A bulk exciton with Rashba coupling in both bands

In effective atomic units, H = ½p² + 0.75(σ_xp_y − σ_yp_x) − 0.2(τ_xp_y − τ_yp_x) − 1/r describes the relative motion at zero total momentum, with Pauli matrices σ and τ for the two carriers and no exchange. Enclose E, the lowest level with J_z = L_z + (σ_z + τ_z)/2 = 0, odd parity under x → −x combined with σ_xτ_x and odd parity in z, in the 3D continuum.

Bounds are rounded outwards (lower ones down, upper ones up). Gaps and percentages come from the printed numbers.

The mirror parity makes the two helicities opposite, so the couplings subtract. Without the attraction, H₀ has in this sector the lowest band ½p² − √((0.95p_y)² + (0.95p_x)²). Its minimum is at |p| = 0.95, where the energy is E₀ = −0.95²/2 = −0.45125. Below, a label (m, spin) stands for its normalized projection on the mirror sector.

Absorbing the coupling into a matrix gauge field costs at most (0.9025 + 0.9025)/2, so the diamagnetic inequality in z > 0 gives E ≥ −0.125 − 0.9025 = −1.0275. Giving 0.17p² to the attraction puts its lowest level in this sector, n = 2, at −0.125/0.34. Then the band of H₀ − 0.17p² starts at −0.95²/1.32 = −361/528. Together, E ≥ −1.0514. From above, the trial function r e^(−λr) with nℓ, m, spin = 2p, 0, ↑↓ has ⟨H⟩ = 0.5λ² − 0.5λ, and λ = 0.5 gives E ≤ −0.125.

To prove E ≥ ε, show that H − ε has no negative eigenvalue. For a share t of the kinetic energy, write H − ε = [t(p² + λ²)/2 − 1/r] + W. The bracket is diagonal in the Sturmians, which are Coulomb functions with the common exponent λ and ⟨1/r⟩ = 1. Its entries are tλn − 1, with n = radial nodes + ℓ + 1, so only the first few are negative. If W ≥ 0, then W ≥ WP(PWP)⁻¹PW for any projector P (Aronszajn), and with P on a few Sturmians that leaves a finite matrix. For one function φ, with w = ⟨s, Wφ⟩ on each Sturmian s, the determinant changes sign, so that one negative eigenvalue is lifted, if ⟨φ, Wφ⟩ + Σw²/(tλn − 1) < 0. Sturmians left out of a table have w = 0.

Take t = 0.3, λ = 1.3 and ε = −0.9. Then the band of H₀ − 0.15p² starts at −0.95²/1.4 = −361/560. That is at least ε + tλ²/2 = −0.6465, so W ≥ 0. For the single Sturmian φ with nℓ, m, spin = 2p, 0, ↑↓,
  Wφ = [1.82/r + 0.055 + 0.75(σ_xp_y − σ_yp_x) − 0.2(τ_xp_y − τ_yp_x)]φ.
The table has each operator's element between s and φ at λ = 1. By scaling, w is their sum with the weights 0.055/1.3 ≈ 0.042308, 0.75 and −0.2, plus 1.82 for s = φ.
s (nℓ, m, spin) | overlap | σ_xp_y − σ_yp_x | τ_xp_y − τ_yp_x | w | tλn − 1 | w²/(tλn − 1)
2p, 0, ↑↓ | 2 | 0 | 0 | 1.905 | −0.22 | −16.50
3p, 0, ↑↓ | −1 | 0 | 0 | −0.04231 | 0.17 | 0.011
3d, 1, ↓↓ | 0 | −√2 | √2 | −1.344 | 0.17 | 10.63
The last column and ⟨φ, Wφ⟩ = 1.905 add up to −4.0 < 0. That lifts the bracket's only negative entry, so E ≥ −0.9.

Now P takes all Sturmians with n ≤ N. The upper bound is Rayleigh–Ritz's in the same shells, with its own λ, and both are checked in interval arithmetic.
N | functions | λ | t | lower | upper | gap/binding | seconds, given λ
2 | 1 | 1.4 | 0.27 | −0.91 | −0.12 | 4.1 | 0.008
3 | 3 | 1.3 | 0.24 | −0.80 | −0.47 | 1.7 | 0.008
4 | 6 | 1.2 | 0.22 | −0.737 | −0.559 | 0.92 | 0.008
6 | 15 | 1.2 | 0.17 | −0.671 | −0.626 | 0.23 | 0.008
8 | 28 | 1.2 | 0.157 | −0.6491 | −0.6407 | 0.044 | 0.01
11 | 55 | 1.2 | 0.154 | −0.64435 | −0.64384 | 0.0026 | 0.02
15 | 105 | 1.2 | 0.153 | −0.6440800 | −0.6440706 | 4.9e-5 | 0.03
21 | 210 | 1.2 | 0.15 | −0.644075421 | −0.644075403 | 9.3e-8 | 0.04
λ and t are only roughly tuned in each row, so a row can do worse than an earlier bound. The binding energy obeys 0.192825403 ≤ E₀ − E ≤ 0.192825421, and relative gaps use its lower end. The earlier lower bounds fall short of the best upper one by 199% (diamagnetic inequality), 211% (shared kinetic energy) and 133% (one-function projection).

Perturbation theory from −1/8 adds −0.9025 (ℓ = 2) at second order. Its total, −1.028, is below the best lower bound by 199% of the binding energy.

Keeping only the lowest angular momenta, at N = 15 and the same λ, with t searched afresh:
max ℓ | its weight in ψ at N = 21 (uncertified) | lower | upper
1 | 0.2430 | −0.90 | −0.12
2 | 0.3166 | −0.79 | −0.48
3 | 0.2031 | −0.734 | −0.569
4 | 0.1288 | −0.694 | −0.614
5 | 0.0592 | −0.668 | −0.630

The best Ritz function's moments (uncertified), with the first trial's in brackets, are ⟨1/r⟩ ≈ 0.351 (0.250), ⟨r⟩ ≈ 3.56 (5.00), ⟨σ_xp_y − σ_yp_x⟩ ≈ −0.987 (0), ⟨τ_xp_y − τ_yp_x⟩ ≈ 0.987 (0) and ⟨σ·τ⟩ ≈ −1.08 (−3.00).

Other levels, bounded the same way:
sector | level | lower | upper | level − E ≥ | ≤
J_z = 0, even mirror parity, even in z | 1 | −0.75389 | −0.75388 | −0.10982 | −0.10980
J_z = 0, odd mirror parity, even in z | 1 | −1.16170 | −1.16166 | −0.51763 | −0.51758
J_z = 1, even in z | 1 | −1.04211 | −1.04209 | −0.39804 | −0.39801

The sector's lowest level of H + g(σ_xp_y − σ_yp_x) is concave in g, and its slope is the mean ⟨σ_xp_y − σ_yp_x⟩. So the chords between lower bounds at ±g and E ≤ −0.644075403 enclose that mean.
g | lower at g | lower at −g | mean ≥ | ≤
0.2 | −0.860358586 | −0.465342433 | −1.09 | −0.89
0.02 | −0.663999047 | −0.624527566 | −0.997 | −0.977
0.002 | −0.646050859 | −0.642103741 | −0.9878 | −0.9858